OHe⁹⁺ at a bond length of 0.5, 3pπ state: a lower bound for an excited state, by cutting at its nodes

An electron moves around two fixed nuclei on the z axis: A, of charge 8, at z = −0.25, and B, of charge 2, at z = 0.25. Its distances are a from A and b from B. In atomic units, without the constant Coulomb energy between A and B,
  H = −∇²/2 + V, with V = −8/a − 2/b.
Use the prolate spheroidal coordinates λ = 2(a + b) and μ = 2(a − b), and let p = λ² − μ², so that λ ≥ 1, −1 ≤ μ ≤ 1 and V = 24μ/p − 40λ/p. The eigenfunctions with angular momentum 1 about the axis can be taken to be (x + iy) times a function of λ times a function of μ. E is the energy of the one with one node in λ and no nodes in μ, named here by its united-atom limit. Numerically, E ≈ −5.11302 (computed). The task is to prove E ≥ −5.12 without a basis set.

With the factor x + iy taken out, 0.125p(H + 5.12) acts as the sum of
  L = −(λ² − 1)∂²/∂λ² − 4λ∂/∂λ + 0.64λ² − 5λ and
  M = −(1 − μ²)∂²/∂μ² + 4μ∂/∂μ + 3μ − 0.64μ².
Let F be L's eigenvalue with one node, and G be M's with no nodes. If −5.12 is replaced by a higher energy, F + G falls, because p > 0, and it vanishes at E. So the claim is that F + G ≥ 0. Numerically F ≈ 0.5933 and G ≈ −0.5817, so the two lower bounds can afford to lose 0.0116 between them.

To bound an eigenvalue with n nodes, cut the range at any n points. Vanishing there is n conditions, so by the min–max principle the eigenvalue is at least the lowest of the pieces' own lowest eigenvalues, for functions that vanish at the cuts. Nothing is lost if the cuts are at the true nodes. By Barta's inequality, a piece's lowest eigenvalue is at least the infimum of w = Lφ/φ, or Mφ/φ, for any smooth φ that is positive inside it. Take φ to be exp(−S) times a factor that vanishes at the cuts, with separate coefficients in S on each piece. Each round works on one variable, and first tries moving its cuts, if any are free to move. If there are none, or that wins back too little of the loss, it adds a term instead. The terms to try are drawn at random from a short list, with some constants sized from the computed mean of λ on its outermost piece. They are judged by the total over the pieces, since moving the cuts can share out a gain. Optimized values are only computed. The losses come from the printed numbers, as does the final percentage, which is rounded up.

A hydrogen-like 3p orbital with this energy has its radial node at r ≈ 0.625. At that distance from the axis in the midplane, λ = √(1 + 16r²), so first cut at λ = 2.7. With only λ in S, some piece has no bound (computed), so include ln(λ) too.
On 1 ≤ λ ≤ 2.7, with φ = (2.7 − λ) exp(−αλ − β ln(λ)),
  w = −β(λ² − 1)/λ² + 4β + (4α − 5)λ + 0.64λ² − 2β(λ² − 1)/(λ(2.7 − λ)) − 2α(λ² − 1)/(2.7 − λ) + 4λ/(2.7 − λ) − (β/λ + α)²(λ² − 1).
The best choice is α ≈ 0.851 and β ≈ −0.010, for which inf w ≈ 1.36.
On λ ≥ 2.7, with φ = (λ − 2.7) exp(−αλ − β ln(λ)),
  w = −β(λ² − 1)/λ² + 4β + (4α − 5)λ + 0.64λ² + 2β(λ² − 1)/(λ(λ − 2.7)) + 2α(λ² − 1)/(λ − 2.7) − 4λ/(λ − 2.7) − (β/λ + α)²(λ² − 1).
The best choice is α ≈ 0.737 and β ≈ 0.330, for which inf w ≈ −0.71.

μ needs no cut.
On −1 ≤ μ ≤ 1, with φ = exp(−αμ),
  w = −α²(1 − μ²) + (3 − 4α)μ − 0.64μ².
The best choice is α ≈ 0.750, for which inf w ≈ −0.640.

Round 1. The bounds lose 1.3 on F and 0.058 on G, so work on F. The lowest piece is λ ≥ 2.7. A piece's level rises as it shrinks, so adjust the cut numerically, towards equal bounds. Rounded, the new cut is at λ = 2.952, and inf w on the pieces is 0.5850 and 0.5861.

Round 2. The bounds lose 0.0083 on F and 0.058 on G, so work on G. The best S is about 0.75μ, for which w is −0.625, −0.582, −0.563, −0.575 and −0.612 at μ = −0.9, −0.5, 0, 0.4 and 0.8. Try another term in S:
  term | inf w
  ln(2 − μ) | −0.5836
  μ² | −0.5853
  μ⁶ | −0.6065
  ln(1 + μ²) | −0.5902
  ln(2 + μ) | −0.5945
Keep ln(2 − μ), so that S = αμ + β ln(2 − μ).

Round 3. The bounds lose 0.0083 on F and 0.0019 on G, so work on F. An attempt to move the cut gains little. The piece whose bound is furthest below its own computed level is λ ≥ 2.952, where the best S is about 0.796226λ − 0.0912 ln(λ), for which w is 0.6131, 0.5965, 0.5896, 0.8346 and 2.5165 at λ = 3.1, 4.3, 6.7, 12.6 and 24.2. Try another term in S:
  term | inf w on each piece
  ln(1 + λ) | 0.5919, 0.5946
  1/(5 + λ) | 0.5913, 0.5948
  λ² | 0.5901, 0.5861
  1/(1 + λ) | 0.5903, 0.5925
On the unbounded piece, λ² or λ³ would send w to −∞, so neither is ever used there, and the last entry in such a row is just the old bound.
Keep ln(1 + λ), which has the highest total, so that S = αλ + β ln(λ) + γ ln(1 + λ).

The bounds are now about 0.5919 and −0.5836, whose sum is safely positive. So it is enough to prove F ≥ 0.588 and G ≥ −0.588. On each piece, try subsets of the terms, and keep the fewest that leave room for rounding. Round their coefficients one at a time, optimizing the rest again. With these rounded coefficients, each piece's inequality is one for a polynomial on an interval, and is proved by Bernstein subdivision:
  1 ≤ λ ≤ 2.952: φ = (2.952 − λ) exp(−S) with S = 0.803λ − 0.15 ln(1 + λ) gives w ≥ 0.588
  λ ≥ 2.952: φ = (λ − 2.952) exp(−S) with S = 0.8λ − 0.132 ln(1 + λ) gives w ≥ 0.588
  −1 ≤ μ ≤ 1: φ = exp(−S) with S = 0.787μ + 0.07 ln(2 − μ) gives w ≥ −0.588
Hence F + G ≥ 0, and E ≥ −5.12, which is within 0.14% of the computed E.